Bounds from closed walks for the Hubbard model on a chain with four-rings and four sites per cell at n = 1

Spin-½ electrons move on an infinite one-dimensional lattice with sites A, B, C and D in each cell. Each cell's bonds, with the far end's cell offset in brackets, are of three types:
  α: A–B, A–C
  β: B–D, C–D
  γ: C–D(1), D–B(1)
Coordination numbers are 2 for A, 3 for B and C, and 4 for D.

  H = −Σ_bonds t T_ij + Σ_sites U d_i,

with T_ij = Σ_σ (c†_iσ c_jσ + h.c.), n_i = n_i↑ + n_i↓ and d_i = n_i↑ n_i↓. Here t = 1 and U = 2. There is n = 1 electron per site, and e is the ground-state energy per site. What do closed walks prove about e and ⟨d⟩?

Bounds are rounded outwards (lower ones down, upper ones up), and a tiny safety margin can shift even round values. Gaps come from the printed bounds, as does the percentage after “at least”, which is rounded down.

The Langer–Mattis bound. The lattice is bipartite, with A and D on one side and B and C on the other, so averaging over particle–hole conjugation makes every ⟨n_iσ⟩ = ½. Then b_iσ = (2n_i,−σ − 1)c_iσ has {b, b†} = 1 and ⟨{c, b†}⟩ = 0, so c and b obey Pauli's principle as two orbitals would. Since d = (c†b + b†c)/4 + n_σ/2, H is quadratic in them apart from U/4 per site, and a level ε of the hopping matrix gives the block [[ε, 0.25], [0.25, 0]] for each spin. Filling the negative levels gives
  e ≥ 0.5 − avg √(ε² + 0.25),
where avg is the mean over that matrix's spectrum. The Fermi sea in a staggered magnetic field ±Δ has ⟨d_i⟩ = ¼ − m_i², m_i being its staggered shift of ⟨n_i↑⟩. With |U|m² ≥ 2Δm − Δ²/|U|,
  e ≤ 0.5 + Δ²/2 − avg √(ε² + Δ²).

At wave number k the levels solve ε⁴ − (6 + 4 cos k)ε² + 2 − 2 cos 2k = 0. Let w count the walks of j steps to each site. Then Σw², averaged over the start, is M_2j = avg ε^2j.
  From A, by j:
    1: 1 on B, C. Σw² = 2.
    2: 2 on A, D; 1 on D(−1), D(1). Σw² = 10.
    3: 5 on B, C; 3 on C(−1), B(1); 1 on C(−2), B(−1), C(1), B(2). Σw² = 72.
    4: 16 on D; 10 on D(−1), A, D(1); 4 on A(−1), A(1); 2 on D(−2), D(2); 1 on A(−2), A(2). Σw² = 598.
    5: 36 on B, C; 30 on C(−1), B(1); 16 on B(−1), C(1); 13 on C(−2), B(2); 3 on B(−2), C(2); 2 on C(−3), B(3). Σw² = 5268.
    6: 132 on D; 95 on D(−1), D(1); 72 on A; 46 on A(−1), A(1); 34 on D(−2), D(2); 16 on A(−2), A(2); 5 on D(−3), D(3); 2 on A(−3), A(3). Σw² = 47772.
  From B (and likewise C), by j:
    1: 1 on D(−1), A, D. Σw² = 3.
    2: 3 on B; 2 on C(−1), C; 1 on C(−2), B(−1), B(1). Σw² = 20.
    3: 8 on D; 7 on D(−1); 5 on A; 3 on A(−1), D(1); 2 on D(−2); 1 on A(−2), A(1). Σw² = 162.
    4: 20 on B; 18 on C(−1); 16 on C; 12 on B(−1), B(1); 10 on C(−2); 4 on C(1); 3 on B(−2), B(2); 2 on C(−3). Σw² = 1406.
    5: 66 on D; 60 on D(−1); 36 on A; 35 on D(1); 30 on A(−1); 27 on D(−2); 16 on A(1); 13 on A(−2); 7 on D(2); 5 on D(−3); 3 on A(2); 2 on A(−3). Σw² = 12618.
  From D, by j:
    1: 1 on C(−1), B, C, B(1). Σw² = 4.
    2: 4 on D; 2 on D(−1), A, D(1); 1 on A(−1), A(1). Σw² = 30.
    3: 8 on B, C; 7 on C(−1), B(1); 3 on B(−1), C(1); 2 on C(−2), B(2). Σw² = 252.
    4: 30 on D; 20 on D(−1), D(1); 16 on A; 10 on A(−1), A(1); 5 on D(−2), D(2); 2 on A(−2), A(2). Σw² = 2214.
    5: 66 on B, C; 60 on C(−1), B(1); 35 on B(−1), C(1); 27 on C(−2), B(2); 7 on B(−2), C(2); 5 on C(−3), B(3). Σw² = 19968.
    6: 252 on D; 188 on D(−1), D(1); 132 on A; 95 on A(−1), A(1); 74 on D(−2), D(2); 34 on A(−2), A(2); 12 on D(−3), D(3); 5 on A(−3), A(3). Σw² = 183268.
Carried on to j = 6, this gives M_2 = (2 + 2 × 3 + 4)/4 = 3, M_4 = (10 + 2 × 20 + 30)/4 = 20, M_6 = (72 + 2 × 162 + 252)/4 = 162, M_8 = (598 + 2 × 1406 + 2214)/4 = 1406, M_10 = 12618 and M_12 = 115520.

In x = ε², the square root has negative even derivatives and positive odd ones. So Gauss's quadrature overestimates its mean, and Radau's, with an extra node at x = 0, underestimates it.
  One Gauss node, at M_2: e ≥ 0.5 − √(3 + 0.25) ≥ −1.3028.
  One Radau node, at M_4/M_2 = 20/3 with weight M_2²/M_4 = 0.45, and Δ = 0.7: 0.5 + 0.245 − (0.55) × 0.7 − (0.45)√(20/3 + 0.49) gives e ≤ −0.8438.
More nodes are zeros of the orthogonal polynomials P_(j+1) = εP_j − a_j P_(j−1), with a_j = 3, 11/3, 86/33, 993/473, 38478/14233, 966167/385946. Each sum is of weight × square root, and its bound is certified from unrounded values.
  Gauss, to M_6: 11x² − 102x + 86 = 0 at 0.93803 and 8.33470; 0.72123 × 1.08997 + 0.27877 × 2.92997 ≈ 1.60291, so e ≥ −1.1030.
  Radau, to M_8, Δ = 0.53: 43x² − 489x + 938 = 0 at 2.44303 and 8.92907; 0.35288 × 0.53000 + 0.42833 × 1.65043 + 0.21879 × 3.03479 ≈ 1.55794, so e ≤ −0.9174.
  Gauss, to M_10: 331x³ − 4659x² + 15518x − 6996 = 0 at 0.532848, 4.284361 and 9.258320; 0.581600 × 0.884787 + 0.237956 × 2.129404 + 0.180444 × 3.083556 ≈ 1.577706, so e ≥ −1.0778.
  Radau, to M_12, Δ = 0.46: 1166x³ − 19331x² + 87859x − 88318 = 0 at 1.40011, 5.71852 and 9.46027; 0.25441 × 0.46000 + 0.42518 × 1.26953 + 0.16743 × 2.43518 + 0.15298 × 3.10996 ≈ 1.54029, so e ≤ −0.9344.
Walks of 16 steps give −1.0705 ≤ e ≤ −0.9404, and of 24 steps give −1.0674 ≤ e ≤ −0.9437, and of 32 steps give −1.0668 ≤ e ≤ −0.9444, in <0.1 s. By Radau's rule the lower formula is at most −1.0665.

Anderson's bound instead spreads one cell of H − μN over equivalent terms of an operator h on the sites A0 B0 C0 D0 B1 D1, numbered from 1, and takes its lowest level over all particle numbers. Sites are named by position, so B1 is site B of cell 1. The best weights, at μ = 1, round to
  h = −0.56 T_12 − 1.44 T_13 − 0.12 T_24 − 1.2 T_34 − 0.68 T_56 − 1.64 T_36 − 0.36 T_45 + 2 d_1 − 0.22 d_2 + 4.03 d_3 + 0.19 d_5 − 0.19 d_4 + 2.19 d_6 − n_1 + 0.11 n_2 − 2.01 n_3 − 0.1 n_5 + 0.09 n_4 − 1.09 n_6.
With 0, 1, 2, … electrons the lowest levels are about 0.00, −4.04, −7.03, −8.07, −8.705, −8.716, −8.719, −8.720, −8.715, −8.09, −7.04, −4.05, 0.00. The proved minimum gives e ≥ [−8.7201 + 1 × 4]/4 ≥ −1.1801. A separate certificate, not shown, has less rounded coefficients, and its own minimum over all particle numbers gives −1.1795.
Below, U varies, and the best bounds' gap is relative to |upper bound|.
U | Langer–Mattis | cluster | upper bound | gap
0.5 | −1.3215 | −1.4830 | −1.2980 | 1.8%
1 | −1.2242 | −1.3733 | −1.1758 | 4.1%
2 | −1.0668 | −1.1795 | −0.9444 | 13%
4 | −0.8429 | −0.8811 | −0.6277 | 34%
8 | −0.5801 | −0.5397 | −0.3553 | 52%
The cluster is better at U = 8. At large U the two formulas tend to −6/|U| and −3/|U|.

At U = 2, a matrix-product state of bond dimension 100 improves the upper bound to −0.9897, so at least 37% of the gap between the two 32-step bounds lies on the upper side. Thus −1.0668 ≤ e ≤ −0.9897. The lower bound comes from walks of 32 steps, by a separate certificate that is not shown. Since e is concave in U with slope ⟨d⟩, the chord to U = 8 gives ⟨d⟩ ≥ (−0.5397 + 0.9897)/6 ≥ 0.075, and that to U = 0.5 gives ⟨d⟩ ≤ (−0.9897 + 1.3215)/1.5 ≤ 0.222. Uncertified, the lower formula's slope is 0.138, and the best trial state has 0.179.